Where Temple's bound loses for ¹A′, ³A′ and ³A″ in HeH₃³⁺ (trans chain, R = 1.5 bohr)

Two electrons move in the continuum around fixed nuclei: He, H(1), H(2) and H(3) form a chain with bonds R, bond angles of 120° and a dihedral angle of 180°, where R = 1.5. In atomic units Ĥ = h₁ + h₂ + 1/r₁₂, with h = −∇²/2 − 2/r_He − 1/r_H(1) − 1/r_H(2) − 1/r_H(3). Energies omit the nuclear repulsion, 2·1/1.5 + 2/1.5 + 1/2.598 + 2/2.598 + 2/3.969 ≈ 4.325. The point group is Cs, with He at (1.59, 0, 0), H(1) at (0.17, 0.49, 0), H(2) at (−0.96, −0.49, 0) and H(3) at (−2.38, 0, 0). In each of the sectors ¹A′ (totally symmetric), ³A′ and ³A″ (transforming like z), the levels are E₀ ≤ E₁ ≤ …, with each multiplet counted once. How is a trial function's residual spread over kinetic energy, and what does weighting it gain?

Bounds are rounded outwards (lower ones and ρ down, upper ones up), and gaps and percentages come from the printed numbers. Gaps, w and w·m are rounded up, and shares of ‖r‖² down.

Certified lower bounds on the levels of h include −3.386 (1a′), −2.603 (2a′), −1.988 (3a′), −1.724 (4a′), −1.671 (1a″), −1.261 (2a″) and −1.042 (3a″). Their sums bound the levels of Ĥ, as the repulsion is positive. Bazley's projection, 1/r₁₂ ≥ (Q r₁₂ Q)⁻¹ with Q spanned by the pairs of 31 orbitals, restores part of it:

sector | some low configurations without repulsion | Bazley's E₀ ≥ | Bazley's E₁ ≥
¹A′ | (1a′)² −6.772, 1a′ 2a′ −5.989, 1a′ 3a′ −5.374 | −5.870 | −5.397
³A′ | 1a′ 2a′ −5.989, 1a′ 3a′ −5.374, 1a′ 4a′ −5.110 | −5.551 | −4.939
³A″ | 1a′ 1a″ −5.057, 1a′ 2a″ −4.647, 1a′ 3a″ −4.428 | −4.600 | −4.269

For a normalized ψ of K symmetrized correlated Gaussians, λ = ⟨Ĥ⟩ is an upper bound and r = (Ĥ − λ)ψ is the residual. If λ < ρ ≤ E₁, then (Ĥ − E₀)(Ĥ − ρ) ≥ 0, which gives Temple's E₀ ≥ λ − ‖r‖²/(ρ − λ). Even with half its kinetic energy, h is certified to stay above −6.1. So with T the electrons' kinetic energy and any s > 0, Ĥ + c ≥ (T + s)/2 for c = 12.2 + s/2. Dividing the product by Ĥ + c discounts the residual's short wavelengths, and gives the weighted bound E₀ ≥ λ − μ(ρ + c)/(ρ − λ) for a certified μ ≥ 2⟨r|(T + s)⁻¹|r⟩. Both norms are rounded up far enough to cover the rounding of λ.

Both norms come from m(t) = ⟨r|exp(−tT)|r⟩, in which kinetic energies above about 1/t are damped: ‖r‖² = m(0), and μ must be at least 2∫exp(−st)m(t)dt over t > 0. That integrand is convex, so trapezoids overestimate it, and any μ ≥ Σ w·m will do. The weight w is exp(−st) times the lengths of the intervals beside t, with 2/s for the unbounded one. Each sector's first table has m for several bases, and that sum for the largest, all rounded up. Its second compares some smaller bases' gaps with their error, estimated by the height δ of their λ above the best one.

¹A′ has ρ = −5.397, s = 2 and c = 13.2:

t | m, K = 16 | m, K = 64 | m, K = 256 | w | w·m
0 | 2.32 | 0.539 | 0.109 | 2.00×10⁻⁵ | 2.18×10⁻⁶
2×10⁻⁵ | not computed | not computed | 0.00698 | 0.000100 | 6.98×10⁻⁷
0.0001 | not computed | 0.109 | 0.00218 | 0.000480 | 1.05×10⁻⁶
0.0005 | 0.844 | 0.0467 | 0.000685 | 0.00190 | 1.31×10⁻⁶
0.002 | 0.416 | 0.0178 | 0.000236 | 0.00947 | 2.24×10⁻⁶
0.01 | 0.155 | 0.00500 | 7.26×10⁻⁵ | 0.0471 | 3.42×10⁻⁶
0.05 | 0.0346 | 0.00116 | 1.79×10⁻⁵ | 0.172 | 3.08×10⁻⁶
0.2 | 0.00613 | 0.000208 | 2.72×10⁻⁶ | 0.637 | 1.74×10⁻⁶
1 | 0.000573 | 1.36×10⁻⁵ | 1.44×10⁻⁷ | 0.244 | 3.52×10⁻⁸

The sum is at most 1.58×10⁻⁵. With μ = 1.58×10⁻⁵ and λ = −5.823536 the gap is 1.58×10⁻⁵·7.803/0.426536 ≤ 0.000290, against Temple's 0.109/0.426536 ≤ 0.256. So E₀ ∈ [−5.823826, −5.823536].

K | λ | δ | ‖r‖² | μ | Temple gap/δ | weighted gap/δ
2 | −5.617 | 0.207 | 5.90 | 0.292 | 130 | 50
4 | −5.711 | 0.113 | 5.06 | 0.179 | 143 | 39
8 | −5.786 | 0.0375 | 3.77 | 0.0780 | 258 | 42
16 | −5.812 | 0.0115 | 2.32 | 0.0241 | 486 | 39

³A′ has ρ = −4.939, s = 2 and c = 13.2:

t | m, K = 16 | m, K = 64 | m, K = 256 | w | w·m
0 | 2.29 | 0.561 | 0.0869 | 2.00×10⁻⁵ | 1.74×10⁻⁶
2×10⁻⁵ | not computed | not computed | 0.00686 | 0.000100 | 6.86×10⁻⁷
0.0001 | not computed | 0.121 | 0.00195 | 0.000480 | 9.36×10⁻⁷
0.0005 | 0.883 | 0.0523 | 0.000626 | 0.00190 | 1.19×10⁻⁶
0.002 | 0.412 | 0.0167 | 0.000247 | 0.00947 | 2.34×10⁻⁶
0.01 | 0.149 | 0.00455 | 8.22×10⁻⁵ | 0.0471 | 3.88×10⁻⁶
0.05 | 0.0296 | 0.00106 | 2.09×10⁻⁵ | 0.172 | 3.60×10⁻⁶
0.2 | 0.00580 | 0.000182 | 3.53×10⁻⁶ | 0.637 | 2.25×10⁻⁶
1 | 0.000426 | 1.47×10⁻⁵ | 1.96×10⁻⁷ | 0.244 | 4.79×10⁻⁸

The sum is at most 1.67×10⁻⁵. With μ = 1.67×10⁻⁵ and λ = −5.540069 the gap is 1.67×10⁻⁵·8.261/0.601069 ≤ 0.000230, against Temple's 0.0869/0.601069 ≤ 0.145. So E₀ ∈ [−5.540299, −5.540069].

K | λ | δ | ‖r‖² | μ | Temple gap/δ | weighted gap/δ
2 | −5.354 | 0.186 | 5.32 | 0.267 | 69 | 29
4 | −5.432 | 0.108 | 3.82 | 0.130 | 72 | 20
8 | −5.502 | 0.0381 | 2.97 | 0.0670 | 138 | 26
16 | −5.529 | 0.0111 | 2.29 | 0.0227 | 350 | 29
32 | −5.5374 | 0.00267 | 1.35 | 0.00613 | 845 | 32

³A″ has ρ = −4.269, s = 5 and c = 14.7:

t | m, K = 16 | m, K = 64 | m, K = 256 | w | w·m
0 | 1.24 | 0.320 | 0.0672 | 2.00×10⁻⁵ | 1.35×10⁻⁶
2×10⁻⁵ | not computed | not computed | 0.00610 | 0.000100 | 6.10×10⁻⁷
0.0001 | not computed | 0.0527 | 0.00257 | 0.000480 | 1.24×10⁻⁶
0.0005 | 0.285 | 0.0242 | 0.00116 | 0.00190 | 2.21×10⁻⁶
0.002 | 0.136 | 0.00917 | 0.000525 | 0.00941 | 4.95×10⁻⁶
0.01 | 0.0595 | 0.00319 | 0.000181 | 0.0457 | 8.28×10⁻⁶
0.05 | 0.0184 | 0.000961 | 4.81×10⁻⁵ | 0.148 | 7.12×10⁻⁶
0.2 | 0.00475 | 0.000192 | 8.68×10⁻⁶ | 0.203 | 1.77×10⁻⁶

The sum is at most 2.76×10⁻⁵. With μ = 2.76×10⁻⁵ and λ = −4.591256 the gap is 2.76×10⁻⁵·10.431/0.322256 ≤ 0.000894, against Temple's 0.0672/0.322256 ≤ 0.209. So E₀ ∈ [−4.592150, −4.591256].

K | λ | δ | ‖r‖² | μ | Temple gap/δ | weighted gap/δ
2 | −4.463 | 0.128 | 4.31 | 0.141 | 174 | 59
4 | −4.528 | 0.0633 | 2.87 | 0.0516 | 175 | 33
8 | −4.571 | 0.0203 | 2.08 | 0.0241 | 339 | 41

At most 2.72 m(t) of ‖r‖² can lie at kinetic energies T < 1/t, so the rest lies higher. That share is shown for the largest basis, using a lower bound on its ‖r‖². The table also gives the factors by which the error and the two norms fall as K grows, and the enclosure's width relative to the ionization energy (the ion's ground energy, from a separate trial function, less this level's upper bound: −3.384 + 5.823 = 2.439 for ¹A′, −3.384 + 5.540 = 2.156 for ³A′, −3.384 + 4.591 = 1.207 for ³A″).

sector | share of ‖r‖² | K | δ falls by | μ by | ‖r‖² by | width | seconds for the largest basis
¹A′ | 1 − 2.72·0.00698/0.108 ≥ 82% at T > 50000 | 4 → 16 | 9.8 | 7.4 | 2.2 | 0.012% | 31
³A′ | 1 − 2.72·0.00686/0.0867 ≥ 78% at T > 50000 | 8 → 32 | 14 | 11 | 2.2 | 0.011% | 31
³A″ | 1 − 2.72·0.00610/0.0671 ≥ 75% at T > 50000 | 2 → 8 | 6.3 | 5.9 | 2.1 | 0.074% | 49